Is there a gap in a qubit chain with the moves 0011 ↔ 1111 and 0110 ↔ 1110?

Each site of an infinite chain has the states |0⟩, |1⟩, and H = Σhᵢ, where hᵢ acts on 4 consecutive sites as P₁ + P₂, with orthogonal projectors on
P₁: 3|0011⟩ − |1111⟩
P₂: |0110⟩ − |1110⟩
Bound Δ, the infimum of the positive spectrum over all finite defects and domain walls between zero-energy states.

All bounds are rounded outwards (lower ones down, upper ones up).

Up to period 3, the repeating patterns on which no term acts are 0, 01 and 001.

Upper bounds. H maps a finite defect in such patterns only to other shapes and positions of it, and any positive level among these is at least Δ. A search of hundreds of defects for low levels gave this example:
- …0101 1 000… reaches more than 1000 shapes. Keeping 3, 10, 40, 200, 1000 of them, always adding the narrowest neighbour (widths up to 4, 6, 8, 10, 12), and minimizing ⟨H²⟩/⟨H⟩, which ignores zero modes, gives Δ ≤ 0.293, 0.0169, 0.0120, 0.0112, 0.0109.

On 5 sites, h₁+h₂ splits the strings on which it acts into connected classes:
00011 01111 (and 2 more with this spectrum): [[9,−3], [−3,1]]/10, eigenvalues 0, 1
00110 01110 10110 11110: [[14,−5,0,−3], [−5,5,0,0], [0,0,5,−5], [−3,0,−5,6]]/10, characteristic polynomial x(x − 1)(2x² − 4x + 1), eigenvalues 0, (2 − √2)/2, 1, (2 + √2)/2
00111 10011 11111: [[9,0,−3], [0,9,−3], [−3,−3,2]]/10, eigenvalues 0, 9/10, 11/10

On 7 sites, h₁+h₂+h₃+h₄ has these classes:
the 13 strings connected to 0000011: eigenvalues 0, 0.0393, 0.588, 0.678, 0.693, …
the 16 strings connected to 0000110: eigenvalues 0.00142, 0.0184, 0.184, (19 − √181)/20, …
0001100 0011100 0101100 0111100 1001100 1011100 1101100 1111100 (and 1 more with this spectrum): [[14,−5,0,−3,0,0,0,0], [−5,14,0,0,0,0,0,−3], [0,0,5,−5,0,0,0,0], [−3,0,−5,6,0,0,0,0], [0,0,0,0,14,−5,0,−3], [0,0,0,0,−5,5,0,0], [0,0,0,0,0,0,5,−5], [0,−3,0,0,−3,0,−5,7]]/10, characteristic polynomial x(x − 1)(2x² − 4x + 1)(200x⁴ − 800x³ + 998x² − 398x + 9), eigenvalues 0, 0.0240, (2 − √2)/2, 0.778, 1, …
0011000 0111000 1011000 1111000 (and 3 more with this spectrum): [[14,−5,0,−3], [−5,5,0,0], [0,0,5,−5], [−3,0,−5,6]]/10, characteristic polynomial x(x − 1)(2x² − 4x + 1), eigenvalues 0, (2 − √2)/2, 1, (2 + √2)/2
0100011 0101111 (and 7 more with this spectrum): [[9,−3], [−3,1]]/10, eigenvalues 0, 1
1000111 1010011 1011111: [[9,0,−3], [0,9,−3], [−3,−3,2]]/10, eigenvalues 0, 9/10, 11/10

Lower bounds. Let εₘ be the least nonzero level of m consecutive terms with open ends. Terms more than 3 apart commute, so their products are ≥ 0, and ‖h‖ ≤ 1. Squaring the block and adding its translates, as Knabe did, then gives Δ ≥ (mεₘ − 3²)/(m − 3), which no length below makes positive. A semidefinite program also looks for a γ for which H² − γH splits into positive m-term pieces and positive distant products, so Δ ≥ γ.
m | largest matrix | εₘ ≥ | in the class of | unknowns in the program | γ | seconds
4 | 16 | 0.00141 | 0000110 | 58 | fails (≈ −0.82) | 0.03
5 | 32 | 0.00141 | 00001100 | 305 | fails (≈ −0.66) | 0.08
6 | 64 | 0.00141 | 000011000 | 1322 | fails (≈ −0.41) | 0.8
7 | 128 | 0.00141 | 0000110000 | – | not run | 0.04
8 | 256 | 0.00141 | 00001100000 | – | not run | 0.08

So Δ ≤ 0.0109, and none of these lower bounds is positive.